TM gap above band 1 of a hexagonal photonic crystal of round rods, with plane group p3

Light in the plane of an infinite crystal obeys −∇²E = (2πν)² εE, for the field perpendicular to the plane, where ν is 1 over the vacuum wavelength. The cell is spanned by two unit vectors 120° apart. With centres in fractional coordinates, ε = 16 in discs of radius 0.12 centred at (0.2, 0.15), (0.85, 0.05) and (0.95, 0.8); ε = 16 in discs of radius 0.09 centred at (0.1, 0.6), (0.4, 1/2) and (1/2, 0.9); and ε = 1 elsewhere. Bound max ν₁(k) and min ν₂(k) over the Brillouin zone.

Bounds, including that on |k|, are rounded outwards (lower ones down, upper ones up). So are the percentages that bound gap/midgap, which come from the printed bounds on ν.

Wave vectors are listed in the reciprocal basis, so exp(2πi G·r) is periodic for integers G = (h, j), and |G|² = (4/3)[h² + hj + j²]. The discs fill f = 3×π×0.12²/(√3/2) ≈ 0.15671 and 3×π×0.09²/(√3/2) ≈ 0.08815 of the cell. So ε has mean 4.673 and Fourier coefficients 15 × Σ f F S, where F = 2J₁(x)/x at x = 2π|G| × radius, and S is the mean of exp(−2πi G·r) over the centres. These are the first few, with each entry calculated from unrounded values:

G | G² | x | F | S | coefficient
(1, 0) | 4/3 | 0.87, 0.65 | 0.908, 0.948 | 0.616 + 0.056i, −0.333 − 0.392i | 0.897 − 0.372i
(1, 1) | 4 | 1.51, 1.13 | 0.741, 0.848 | 0.074 + 0.260i, −0.103 + 0.317i | 0.013 + 0.808i
(2, 0) | 16/3 | 1.74, 1.31 | 0.666, 0.801 | −0.103 + 0.317i, 0.539 | 0.410 + 0.496i
(1, 2) | 28/3 | 2.30, 1.73 | 0.468, 0.671 | −0.333 + 0.206i, −0.476 − 0.830i | −0.789 − 0.509i
(2, 1) | 28/3 | 2.30, 1.73 | 0.468, 0.671 | −0.420 + 0.753i, 0.270 + 0.196i | −0.223 + 1.003i
(3, 0) | 12 | 2.61, 1.96 | 0.358, 0.591 | −0.391 + 0.569i, −0.333 − 0.634i | −0.589 − 0.017i
(2, 2) | 16 | 3.02, 2.26 | 0.221, 0.483 | −0.333 + 0.634i, −0.064 + 0.438i | −0.214 + 0.609i

Write [g] for a function's matrix in the kept plane waves. Ritz's method, with [ε], gives upper bounds. By Cauchy–Schwarz, multiplication by a positive g is at least the operator that is [1/g]⁻¹ on those waves and 0 on the rest. Apply that to g = c − ε, with a constant c > 16. The omitted waves then decouple and see ε = c. So replacing [ε] by c − [1/g]⁻¹ gives lower bounds, so long as each omitted wave has |k + G|² ≥ cν².

For example, at k = (1/2, 0) keep the two waves with |k + G|² = 1/3, the next having 1. The better standing wave puts 0.24486 + 0.06476 of its square in the discs, so ν₁² ≤ (1/3)/(0.30962×16 + 0.69038×1), or ν₁ ≤ 0.244. For ν = 0.194, c ≈ 26.570, and the replacement's larger eigenvalue is c − 1/(0.30962×0.0946074 + 0.69038×0.0391083) ≈ 8.8055, at most |k|²/ν² ≈ 8.8568. So ν₁ ≥ 0.194 there.

Symmetry and time reversal leave 1/6 of the zone, a triangle with corners Γ = (0, 0), K′ = (2/3, −1/3) and K = (1/3, 1/3). There |k| ≤ 0.667, so c = (least omitted |G| − 0.667)²/0.45², rounded down, serves up to ν = 0.45. Where a coarse search puts the edges:

waves | next G² | c | ν₁ at K′ | ν₂ at M = (1/2, 0) | time
13 | 16/3 | 13.3 | ≤ 0.257, no lower bound | ≤ 0.289, no lower bound | 3 ms
43 | 52/3 | 60.3 | [0.2459, 0.2531] | [0.2733, 0.2821] | 8 ms
121 | 48 | 193 | [0.2513, 0.2525] | [0.2798, 0.2811] | 76 ms
349 | 388/3 | 565 | [0.25211, 0.25231] | [0.28070, 0.28096] | 1.0 s

With 349 waves, the symmetry points and corners have:

k | vacuum ν² | ν₁ | ν₂
Γ | 0, 4/3 (×6) | [0.000, 0.001] | [0.422, 0.424]
M = (1/2, 0) | 1/3 (×2) | [0.232, 0.233] | [0.280, 0.281]
K′ | 4/9 (×3) | [0.252, 0.253] | [0.302, 0.303]

The quadratic form is convex in k. So on a triangle, the top Ritz value in the centre's lowest state is greatest at a corner, and bounds ν₁ from above. Five triangles give ν₁ ≤ 0.2822:

corners | its ν there
Γ, (1/3, −1/6), (1/6, 1/6) | 0.0106, 0.1526, 0.1526
(1/6, 1/6), (1/3, −1/6), (1/3, 1/12) | 0.1511, 0.1512, 0.1976
(1/6, 1/6), (1/3, 1/12), (1/4, 1/4) | 0.1528, 0.1959, 0.2201
(1/4, 1/4), (1/3, 1/12), K | 0.2190, 0.2010, 0.2741
(1/3, −1/6), K′, K | 0.1638, 0.2811, 0.2822

For ν₂, take the lower-bound form, replace it by its tangent in k at the centre, and add a large penalty, of rank one, on its own lowest state there. The least eigenvalue is then at most ν₂², and concave in k, so it's least at a corner. Five triangles give ν₂ ≥ 0.2575:

corners | its ν there
Γ, (1/3, −1/6), (1/6, 1/6) | 0.4177, 0.3443, 0.3443
(1/6, 1/6), (1/3, −1/6), (1/3, 1/12) | 0.3477, 0.3437, 0.3122
(1/6, 1/6), (1/3, 1/12), K | 0.3457, 0.3125, 0.2753
(1/3, −1/6), (1/2, 0), K | 0.3296, 0.2661, 0.2611
(1/3, −1/6), K′, (1/2, 0) | 0.3392, 0.2787, 0.2575

Now bisect the worst cell repeatedly, each half keeping its parent's bound if that is better.

triangles | max ν₁ ≤ | min ν₂ ≥ | gap/midgap ≥ | time
1 + 1 | 0.2929 | 0.2348 | not proved | 0.3 s
5 + 5 | 0.2822 | 0.2575 | not proved | 2.4 s
20 + 20 | 0.2548 | 0.2755 | 7.8% | 9.4 s
80 + 80 | 0.2524 | 0.2807 | 10.6% | 35 s

So 0.2524 < ν < 0.2807 has no TM mode. Conversely ν₁ ≥ 0.25211 at K′ and ν₂ ≤ 0.28096 at M = (1/2, 0), which encloses both edges and limits the ratio to 10.9%. Before rounding, the cutoff's uncertainty in those two levels makes up nearly all of the enclosures' combined width. The Ritz states of ν₁ at K and ν₂ at M = (1/2, 0) hold 92% and 84% of their electric energy where ε = 16.

TE modes fill this gap: band 1 runs from 0 at Γ to above 0.449 at K′.

With 151 waves and other sizes:

radius | max ν₁ | min ν₂
0.105, 0.075 | [0.278, 0.280] | [0.313, 0.315]
0.115, 0.085 | [0.259, 0.261] | [0.289, 0.292]
0.125, 0.095 | [0.243, 0.245] | [0.269, 0.272]
0.135, 0.105 | [0.228, 0.230] | [0.251, 0.254]

Raising ε anywhere lowers every frequency, so 0.261 < ν < 0.269 stays free of TM modes even if each radius errs independently by up to 0.005.